Testing a 2-RDM bound against second-order perturbation theory: 8 electrons in 8 orbitals of crotonaldehyde with its C1–C2–C3–C4 dihedral at 150°

Crotonaldehyde (C₄H₆O, SMILES C/C=C/C=O, with its heavy atoms numbered from the left), turned about its C2–C3 bond so that the dihedral C1–C2–C3–C4 is 150° (from 180°). Bond lengths in Å: C1–C2 1.48; C2–C3 1.33; C4–O 1.21; C1–H6 1.09. We keep 8 electrons in 8 localized RHF/6-31G orbitals, and freeze the other 30. Filled in the mean field: 1 = σ(C1–C2), 2 = σ(C1–H6), 3 = π(C4–O), 4 = π(C2–C3). Empty: 5 = π*(C2–C3), 6 = π*(C4–O), 7 = σ*(C1–H6), 8 = σ*(C1–C2).

H = Σ h_pq E_pq + ½ Σ (pq|rs)(E_pq E_rs − δ_qr E_ps), where E_pq = a_p†a_q + b_p†b_q, and a and b annihilate up and down electrons. Our bounds are for this finite model, defined by these rounded integrals, with h_pq = h_qp, (pq|rs) = (qp|rs) = (rs|pq) and all others zero. Repulsion integrals under 15 were replaced by their mean field. All energies are in millihartree.
h11 = −3238, h22 = −2801, h33 = −2029, h44 = −2391, h55 = −2230, h66 = −1718, h77 = −1934, h88 = −2280, h12 = −147, h13 = −3, h14 = 24, h17 = −51, h18 = 6, h23 = −6, h24 = 70, h25 = −5, h27 = −221, h28 = −61, h34 = −30, h35 = 79, h36 = −34, h45 = −198, h46 = 66, h47 = 35, h56 = 62, h57 = 65, h58 = 42, h67 = −9, h68 = 3, h78 = −6
(11|11) = 701, (11|22) = 406, (11|33) = 144, (11|44) = 345, (11|55) = 414, (11|66) = 166, (11|77) = 409, (11|88) = 640, (22|22) = 673, (22|33) = 113, (22|44) = 212, (22|55) = 242, (22|66) = 126, (22|77) = 628, (22|88) = 421, (33|33) = 569, (33|44) = 219, (33|55) = 206, (33|66) = 510, (33|77) = 112, (33|88) = 144, (44|44) = 435, (44|55) = 449, (44|66) = 268, (44|77) = 210, (44|88) = 342, (55|55) = 501, (55|66) = 248, (55|77) = 238, (55|88) = 412, (66|66) = 544, (66|77) = 125, (66|88) = 167, (77|77) = 634, (77|88) = 425, (88|88) = 635
(12|12) = 18, (14|14) = 15, (15|15) = 24, (17|17) = 18, (18|18) = 153, (27|27) = 157, (28|28) = 21, (36|36) = 155, (45|45) = 130, (46|46) = 26, (58|58) = 23, (78|78) = 21
(11|12) = 15, (11|24) = −17, (11|27) = 95, (11|28) = 31, (11|34) = −25, (11|35) = −33, (11|36) = 24, (11|45) = 108, (11|46) = −36, (22|12) = 25, (22|17) = 26, (22|18) = 90, (22|25) = 45, (22|35) = −16, (22|45) = 45, (22|46) = −17, (22|47) = −17, (33|18) = −16, (33|34) = 17, (33|35) = 43, (33|36) = −100, (33|45) = −37, (33|46) = 50, (33|56) = −18, (44|18) = −69, (44|25) = −20, (44|27) = 24, (44|35) = −20, (44|36) = 44, (44|45) = −18, (44|46) = −41, (44|56) = 23, (55|18) = −93, (55|25) = −22, (55|27) = 31, (55|28) = 18, (55|34) = −18, (55|35) = −28, (55|36) = 36, (55|45) = 21, (55|46) = −49, (55|56) = 18, (66|18) = −22, (66|34) = 30, (66|35) = 30, (66|45) = −50, (66|46) = 55, (77|12) = 16, (77|17) = 19, (77|18) = 97, (77|25) = 41, (77|27) = −17, (77|35) = −15, (77|45) = 43, (77|46) = −17, (77|47) = −18, (88|27) = 102, (88|28) = 23, (88|34) = −24, (88|35) = −32, (88|36) = 24, (88|45) = 105, (88|46) = −35, (88|57) = 18
(12|17) = 16, (12|28) = 16, (12|78) = 16, (14|15) = 18, (14|58) = −17, (15|58) = −22, (17|78) = 18, (18|25) = 21, (18|27) = 40, (18|45) = −37, (27|57) = 17, (28|78) = 18, (34|36) = 19, (34|45) = −15, (35|36) = −20, (35|45) = −16, (36|56) = 18, (45|56) = −29

To see why a bound on the energy E of the lowest singlet is loose, we weaken the correlation. Let F = Σ ε_p n_p, where ε is the diagonal of the Fock matrix, and replace H by F + λ(H − F). Does the bound get the energy right to second order in λ, and which conditions make it do so? The variational 2-RDM (two-electron reduced density matrix) lower bound, or bootstrap, is a semidefinite program. Its unknowns are the one- and two-body moments (expectation values), and it minimizes ⟨H⟩ under conditions that the true state meets. The moments that it finds, the minimizer, need not be those of any state. They can be taken real, and averaged over spin rotations. We start with the sum rules ⟨N⟩ = 8, ⟨E_pq N⟩ = 8⟨E_pq⟩ and ⟨S²⟩ = 0, and with ⟨O†O⟩ ≥ 0 for every O that removes two electrons (the P condition), adds two (Q) or moves one (G). At each step we try further conditions, shortlist them by their results, and from that list keep the cheapest that gains at least two thirds as much as the best, as λ → 0 when we aim at weak coupling and otherwise at λ = 1.

For orbital 1, say, α1 = a1†a1, β1 = b1†b1, α1′ = 1 − α1, n1 = E11, m1 = 2 − n1, S1 is its spin, and z1, s1 and d1 project on zero, single and double occupation. A configuration lists the number of electrons in each orbital. The upper bound comes from a trial state, here the lowest singlet eigenvector, at −12940.688. Its main configurations, with their weights rounded down, are 22220000 90.2%, 22202000 3.3%, 22020200 3.2%, 20220020 0.75%, 02220002 0.53%, 22021100 0.32%. Numbers are computed in floating point unless they are called proved. Proved bounds are rounded outwards. Unproved energies and gains can be off by 1 in their last digit, as we round them so that they add up. Working uses the printed numbers, an expectation value given without working uses the unrounded moments, and a 0 may be a small number rounded.

The ε_p = h_pp + Σ_i [2(pp|ii) − (pi|pi)], summed over filled i, are −780, −684, −508, −419, 238, 241, 609 and 640. The mean-field determinant has ⟨H⟩ = −12850.
Second-order perturbation theory lowers the energy by λ² times the sum over excitations of a squared matrix element divided by the rise in F. That is 155²/1498 ≈ 16.04 for 33→66, 130²/1314 ≈ 12.86 for 44→55, 157²/2586 ≈ 9.53 for 22→77, 153²/2840 ≈ 8.24 for 11→88, 4·37²/2077 ≈ 2.64 for 14→58, 4·40²/2713 ≈ 2.36 for 12→78, 4·21²/2342 ≈ 0.75 for 12→58, 2·20²/1495 ≈ 0.54 for 33→56 and 1.48 for the rest, which add up to 54.44.

At λ = 1, ½ and ¼, the lowest singlet's energy less the determinant's, divided by λ², is −90.688, −67.106 and −59.977. The gaps that P, Q and G leave, divided by λ², are 6.054, 2.278 and 1.475. Their limit as λ → 0 comes from another semidefinite program, for the first- and second-order changes in the moments, and is 1.065. It isn't zero, so P, Q and G get even the second-order energy wrong.

Step 1. We aim at weak coupling, and look at λ = ¼, with the lowest eigenvector there as the trial state. We show a few of the moments, rounded, in units of 10⁻⁶. We mostly pick ones that differ a lot from the trial state's, or that a test below depends on.
moment | meaning | trial state | minimizer
z1 | σ(C1–C2) empty | 223 | 251
m1n8 | holes in σ(C1–C2) times electrons in σ*(C1–C2) | 1008 | 1141
m3n7 | holes in π(C4–O) times electrons in σ*(C1–H6) | 1 | 688
n6n7 | electrons in π*(C4–O) times electrons in σ*(C1–H6) | 1 | 678
S1·S8 | spin correlation of σ(C1–C2) and σ*(C1–C2) | −123 | −132
E87² | a pair from σ*(C1–H6) to σ*(C1–C2) | 113 | 229
E81E52 | electrons from σ(C1–C2) to σ*(C1–C2) and from σ(C1–H6) to π*(C2–C3) | −9182 | −14914
Against the trial state, the minimizer changes the terms of H that move no electrons by +0.111. Among the others, it saves most on moving two electrons from σ(C1–C2) and σ(C1–H6) to π*(C2–C3) and σ*(C1–C2) (−0.060), then a pair from σ(C1–C2) to π*(C2–C3) (−0.025), then a pair from σ(C1–H6) to σ*(C1–C2) (−0.021).
With K = n5 + n6 + n7 + n8 electrons excited, ⟨K(K − 1)⟩/⟨K⟩ would be 1 for double excitations alone. It is 1.00 in the trial state and 2.19 in the minimizer, whose excitations come in larger bunches.

To leading order, a double excitation's probability is the square of its amplitude, the moment that moves two electrons from given filled to given empty spin orbitals. So the sum of those squares, divided by half the number of excited electrons, should be at most 1 to that order. It is 0.998 in the trial state and 1.042 in the minimizer, which gets more amplitude than it pays for in excited electrons.

To find the numbered tests, we scan thousands of simple inequalities at the minimizer, and pick a few that it breaks, favouring short ones with a large estimated gain.

(1) The spin of σ*(C1–C2) can couple to σ(C1–C2) only while that holds one electron, and S1·S8 is −¾ in a singlet and ¼ in a triplet. So S1·S8 ≥ −¾ s1.
⟨¾ s1 + S1·S8⟩ = ¾(160) + (−132) = −12, which is impossible. The trial state gives 0.2.

Erdahl's T1 condition is ⟨O†O + OO†⟩ ≥ 0 for any sum O of products of three annihilators. The three-body terms cancel.
(2) This tests the amplitude for moving a pair from σ*(C1–H6) to σ*(C1–C2) with the T1 operators u = a1a8b8 and v = a1a7b7, writing (u,v) for ⟨u†v + vu†⟩.
(u,u) = ⟨α1α8β8 + α1′α8′β8′⟩ = ⟨½ m1 + d8 − ½ m1n8⟩ = ½(663) + 232 − ½(1141) = −7, which is already impossible
(v,v) = ⟨α1α7β7 + α1′α7′β7′⟩ = ⟨½ m1 + d7 − ½ m1n7⟩ = ½(663) + 290 − ½(484) = 379.5
(u,v) = ⟨a8†b8†b7a7⟩ = ⟨½ E87²⟩ = ½(229) = 114.5
For O = 5u − v, (O,O) = 25(−7) + 379.5 − 10(114.5) = −940.5, which is impossible. The trial state gives 377.

T2 is like T1, but for products of a creator followed by two annihilators. T2′ extends T2 by letting each of its two squares add its own single annihilators, on any of the same orbitals, to O. Three sets in braces give the orbitals for each of O's three factors. Doublet or quartet limits O to that spin. We can ask that a few orbitals have a positive reduced density matrix, with only the electron numbers and spins that the other orbitals can complete. Its higher moments are new unknowns, shared with any other condition on those orbitals. Three-positivity is ⟨O†O⟩ ≥ 0 for every O with terms of degree one and three, with the three-body moments as new unknowns.
A condition's cost is its number of Lagrange multipliers: one for an equation or inequality, and r(r + 1)/2 for each spin block with r rows, which makes 6304 for P, Q and G.
Several candidates are chosen in advance, with each factor on all the filled or all the empty orbitals. They include two blocks of T2′ that we already expect, together, to get the second order right. To search for good orbitals for another condition, we estimate the gains of many choices at the λ that we look at, solve with up to three of the most promising, and list the best at that λ. Other candidates may just take the orbitals of a numbered test. In all we solve with 16 conditions, and list 13.
condition | cost | gap/λ² at 1 | at ½ | at ¼ | as λ → 0
(1) for every choice of orbitals | 56 | 6.053 | 2.243 | 1.430 | 1.015
density matrix of {1,7,8} | 105 | 5.810 | 1.941 | 1.155 | 0.818
three-positivity on {1,2,8} | 1094 | 5.784 | 1.951 | 1.167 | 0.788
doublet T1 on {1,2,4,5}{1,2,4,8}{4,5,7,8} | 1891 | 4.218 | 1.160 | 0.734 | 0.651
T1 on {1,2,4,8}{1,5,7,8}{4,5,7,8} | 2101 | 4.073 | 1.166 | 0.760 | 0.656
T1 on {1,2,3,4}{5,6,7,8}{5,6,7,8} | 2380 | 5.142 | 1.621 | 0.994 | 0.720
T2 on {5,6,7,8}†{1,2,3,4}{1,2,3,4} | 2380 | 6.054 | 2.278 | 1.475 | 1.065
T2′ on {1,2,3,4}†{5,6,7,8}{5,6,7,8} | 3540 | 5.391 | 1.548 | 0.667 | 0.085
T2′ on {5,6,7,8}†{1,2,3,4}{1,2,3,4} | 3540 | 5.601 | 1.750 | 0.806 | 0.240
T2′ on {1,2,4,5,7,8}†{5,8}{1,2,4} | 4236 | 4.875 | 1.654 | 1.093 | 0.912
T2′ on {1,2,3,4}†{5,6,7,8}{5,6,7,8} plus T2′ on {5,6,7,8}†{1,2,3,4}{1,2,3,4} | 7080 | 5.189 | 1.436 | 0.564 | 0.000
T2 on {5,6,7,8}†{1,2,3,4}{5,6,7,8} | 10336 | 5.275 | 1.786 | 1.129 | 0.835
doublet T1 | 14196 | 1.677 | 0.462 | 0.306 | 0.274
The cheapest that gets the second order right, to these digits, is T2′ on {1,2,3,4}†{5,6,7,8}{5,6,7,8} plus T2′ on {5,6,7,8}†{1,2,3,4}{1,2,3,4}. We keep T2′ on {1,2,3,4}†{5,6,7,8}{5,6,7,8}.

Step 2. We aim at weak coupling, and look at λ = ¼, with the lowest eigenvector there as the trial state.
moment | meaning | trial state | minimizer
d7 | σ*(C1–H6) doubly occupied | 277 | 283
m1n7 | holes in σ(C1–C2) times electrons in σ*(C1–H6) | 69 | 535
m3n7 | holes in π(C4–O) times electrons in σ*(C1–H6) | 1 | 908
n6n7 | electrons in π*(C4–O) times electrons in σ*(C1–H6) | 1 | 1005
E54² | a pair from π(C2–C3) to π*(C2–C3) | −55872 | −56337
⟨K(K − 1)⟩/⟨K⟩ is 2.33, against 1.00 in the trial state.

The ratio of squared amplitudes to excited pairs is now 0.998.

(3) An odd number of electrons in σ(C1–C2), σ(C1–H6), σ*(C1–H6) and σ*(C1–C2) leaves a net spin. With Y = m1 + m2 − n7 − n8 − 1 and T = S1 + S2 + S7 + S8, Y + 2Tz is odd, so its square is at least 1, and averaging over rotations gives 3Y² + 4T² ≥ 3.
⟨Y²⟩ = ⟨1 − m1 − m2 + 3 n7 + 3 n8 + 2 z1 + 2 z2 + 2 d7 + 2 d8 + 2 m1m2 − 2 m1n7 − 2 m1n8 − 2 m2n7 − 2 m2n8 + 2 n7n8⟩ = 999914
⟨T²⟩ = ⟨¾ s1 + ¾ s2 + ¾ s7 + ¾ s8 + 2 S1·S2 + 2 S1·S7 + 2 S1·S8 + 2 S2·S7 + 2 S2·S8 + 2 S7·S8⟩ = 12
⟨3Y² + 4T² − 3⟩ = 3(999914) + 4(12) − 3000000 = −210, which is impossible. The trial state gives 6.2.

(4) The spin of σ(C1–H6) can couple to σ*(C1–H6) only while that holds one electron. So S2·S7 ≥ −¾ s7.
⟨¾ s7 + S2·S7⟩ = ¾(50) + (−43) = −5.5, which is impossible. The trial state gives 0.4.

We solve with 12 conditions, and list 9.
condition | cost | gap/λ² at 1 | at ½ | at ¼ | as λ → 0
(4) alone | 1 | 5.391 | 1.548 | 0.662 | 0.061
density matrix of {1,2,7,8} | 945 | 4.286 | 1.058 | 0.406 | 0.001
density matrix of {3,4,5,6} | 945 | 4.104 | 1.113 | 0.451 | 0.085
quartet T1 | 1596 | 4.297 | 1.135 | 0.477 | 0.085
T1 on {1,2,3,4}{1,2,3,4}{5,6,7,8} | 2380 | 4.606 | 1.180 | 0.460 | 0.063
T2′ on {5,6,7,8}†{1,2,3,4}{1,2,3,4} | 3540 | 5.189 | 1.436 | 0.564 | 0.000
T2′ on {1,2,4,8}†{1,2,4}{4,5,7,8} | 6450 | 4.219 | 1.074 | 0.453 | 0.073
doublet T2 on {1,2,4,5,8}†{1,4,5,8}{2,4,5,8} | 6670 | 4.070 | 1.073 | 0.471 | 0.085
T2 on {5,6,7,8}†{1,2,3,4}{5,6,7,8} | 10336 | 4.771 | 1.186 | 0.477 | 0.049
The cheapest that gets the second order right, to these digits, is T2′ on {5,6,7,8}†{1,2,3,4}{1,2,3,4}. We keep the density matrix of {1,2,7,8}.

Step 3. We aim at full strength, and look at λ = 1. The unit is now 10⁻⁴.
moment | meaning | trial state | minimizer
m1m4 | holes in σ(C1–C2) times holes in π(C2–C3) | 28 | 266
m1n8 | holes in σ(C1–C2) times electrons in σ*(C1–C2) | 270 | 315
m4n6 | holes in π(C2–C3) times electrons in π*(C4–O) | 87 | 206
n6n7 | electrons in π*(C4–O) times electrons in σ*(C1–H6) | 14 | 236
E54² | a pair from π(C2–C3) to π*(C2–C3) | −3656 | −3756
Against the trial state, the minimizer changes the terms of H that move no electrons by +9.27. Among the others, it saves most on moving a pair from π(C2–C3) to π*(C2–C3) (−1.30), then a pair from π(C2–C3) to π*(C4–O) (−1.18), then a pair from σ(C1–C2) to σ*(C1–C2) (−0.99).
⟨K(K − 1)⟩/⟨K⟩ is 1.74, against 1.09 in the trial state.

(5) This tests the amplitude for moving an electron from π(C4–O) to π(C2–C3) with the T2 operators u = a4†a1a8, v = a3†a1a8 and w = b4†b1a8.
(u,u) = ⟨α1α4′α8 + α1′α4α8′⟩ = ⟨½ m1 − ¼ m1m4 − ¼ m1n8 + ¼ m4n8 − ⅓ S1·S4 + ⅓ S1·S8 − ⅓ S4·S8⟩ = −7, which is already impossible
(v,v) = ⟨α1α3′α8 + α1′α3α8′⟩ = ⟨½ m1 − ¼ m1m3 − ¼ m1n8 + ¼ m3n8 − ⅓ S1·S3 + ⅓ S1·S8 − ⅓ S3·S8⟩ = −1, which is already impossible
(w,w) = ⟨β1β4′α8 + β1′β4α8′⟩ = ⟨½ m1 − ¼ m1m4 − ¼ m1n8 + ¼ m4n8 − ⅓ S1·S4 − ⅓ S1·S8 + ⅓ S4·S8⟩ = 17
(u,v) = ⟨a4†a3α1′ − a4†a3α8⟩ = ⟨⅙ E43m1 − ⅙ E43n8 + ⅙ E41E13 + ⅙ E83E48⟩ = −15
(u,w) = ⟨a1†b4†b1a4⟩ = ⟨−⅔ S1·S4⟩ = 10
(v,w) = ⟨a1†b4†b1a3⟩ = ⟨−⅙ E43m1 + ⅓ E41E13⟩ = 1
For O = 4u + 3v − w, (O,O) = 16(−7) + 9(−1) + 17 + 24(−15) − 8(10) − 6(1) = −550, which is impossible. The trial state gives 90.

(6) An odd number of electrons in π(C4–O), π(C2–C3) and π*(C4–O) leaves a net spin. With Y = m3 + m4 − n6 − 1 and T = S3 + S4 + S6, Y + 2Tz is odd, so 3Y² + 4T² ≥ 3.
⟨Y²⟩ = ⟨1 − m3 − m4 + 3 n6 + 2 z3 + 2 z4 + 2 d6 + 2 m3m4 − 2 m3n6 − 2 m4n6⟩ = 10000 − 858 − 885 + 3(810) + 2(390) + 2(401) + 2(366) + 2(137) − 2(1536) − 2(206) = 9791
⟨T²⟩ = ⟨¾ s3 + ¾ s4 + ¾ s6 + 2 S3·S4 + 2 S3·S6 + 2 S4·S6⟩ = ¾(79) + ¾(84) + ¾(78) + 2(−35) + 2(−15) + 2(−8) ≈ 65
⟨3Y² + 4T² − 3⟩ = 3(9791) + 4(65) − 30000 = −367, which is impossible. The trial state gives 1.9.

condition | cost | gap/λ² at 1 | at ½ | at ¼ | as λ → 0
T2 on {3,4}†{1}{8} | 13 | 4.145 | 0.996 | 0.375 | 0.001
(6) for every choice of orbitals | 56 | 4.164 | 0.987 | 0.371 | 0.001
quartet T1 | 1596 | 3.588 | 0.850 | 0.304 | 0.000
density matrices of {1,4,5,8} and {3,4,5,6} | 1890 | 2.218 | 0.508 | 0.168 | 0.001
T2′ on {5,6,7,8}†{1,2,3,4}{1,2,3,4} | 3540 | 4.087 | 0.954 | 0.339 | 0.000
T2′ on {1,2,3,4,5,6,7,8}†{3,4,6}{4,5,6} | 9432 | 2.809 | 0.607 | 0.201 | 0.001
T2 on {1,2,3,4}†{1,2,3,4}{5,6,7,8} | 10336 | 3.907 | 0.877 | 0.314 | 0.001
T2 on {5,6,7,8}†{1,2,3,4}{5,6,7,8} | 10336 | 3.903 | 0.871 | 0.310 | 0.001
The cheapest that gets the second order right, to these digits, is quartet T1. We keep the density matrices of {1,4,5,8} and {3,4,5,6}.

Step 4. We aim at full strength, and look at λ = 1.
moment | meaning | trial state | minimizer
m2n6 | holes in σ(C1–H6) times electrons in π*(C4–O) | 14 | 213
m3n7 | holes in π(C4–O) times electrons in σ*(C1–H6) | 16 | 238
n6n7 | electrons in π*(C4–O) times electrons in σ*(C1–H6) | 14 | 243
E54² | a pair from π(C2–C3) to π*(C2–C3) | −3656 | −3726
E81E52 | electrons from σ(C1–C2) to σ*(C1–C2) and from σ(C1–H6) to π*(C2–C3) | −382 | −561
Against the trial state, the minimizer changes the terms of H that move no electrons by +5.44. Among the others, it saves most on moving a pair from π(C2–C3) to π*(C2–C3) (−0.91), then two electrons from σ(C1–C2) and σ(C1–H6) to π*(C2–C3) and σ*(C1–C2) (−0.75), then a pair from σ(C1–H6) to σ*(C1–H6) (−0.50).
⟨K(K − 1)⟩/⟨K⟩ is 1.56, against 1.09 in the trial state.

Braces limit O to some orbitals.
We solve with 6 conditions, and list 5.
condition | cost | gap/λ² at 1 | at ½ | at ¼ | as λ → 0
density matrix of {2,5,7,8} | 945 | 1.651 | 0.287 | 0.081 | 0.001
T1 on {1,2,3,4}{1,2,3,4}{5,6,7,8} | 2380 | 1.978 | 0.423 | 0.130 | 0.001
T2 on {2,4,5,7,8} | 9150 | 1.754 | 0.350 | 0.107 | 0.000
T2 on {5,6,7,8}†{1,2,3,4}{5,6,7,8} | 10336 | 2.129 | 0.472 | 0.147 | 0.001
all of T1 | 15792 | 1.026 | 0.197 | 0.059 | 0.000
The cheapest that gets the second order right, to these digits, is T2 on {2,4,5,7,8}. We keep all of T1.

At λ = 1 the gap is now 1.026, and the error in the second-order energy has gone from 1.065 to 0.000. Leaving out each addition in turn would lose 0.042, 0.176, 0.122 and 1.192 at λ = 1. For comparison, P, Q and G would leave 1.399 with all of T1 at a cost of 15792, or 0.097 with all of T2′ at a cost of 164856.

For the conditions that we kept, the Lagrange multipliers write H as a constant plus terms with nonnegative expectation values (a sum-of-squares certificate, too long to print). Rounding them and the trial state, checking in exact arithmetic and rounding the result outwards proves −12941.715 ≤ E ≤ −12940.688.
Evaluating the certificate in the trial state shows where the remaining gap is, rounded so as to add up: 0.052 in P, 0.012 in Q, 0.387 in G, 0.016 in T2′ on {1,2,3,4}†{5,6,7,8}{5,6,7,8}, 0.075 in the density matrix of {1,2,7,8}, 0.080 in the density matrices of {1,4,5,8} and {3,4,5,6} and 0.404 in all of T1.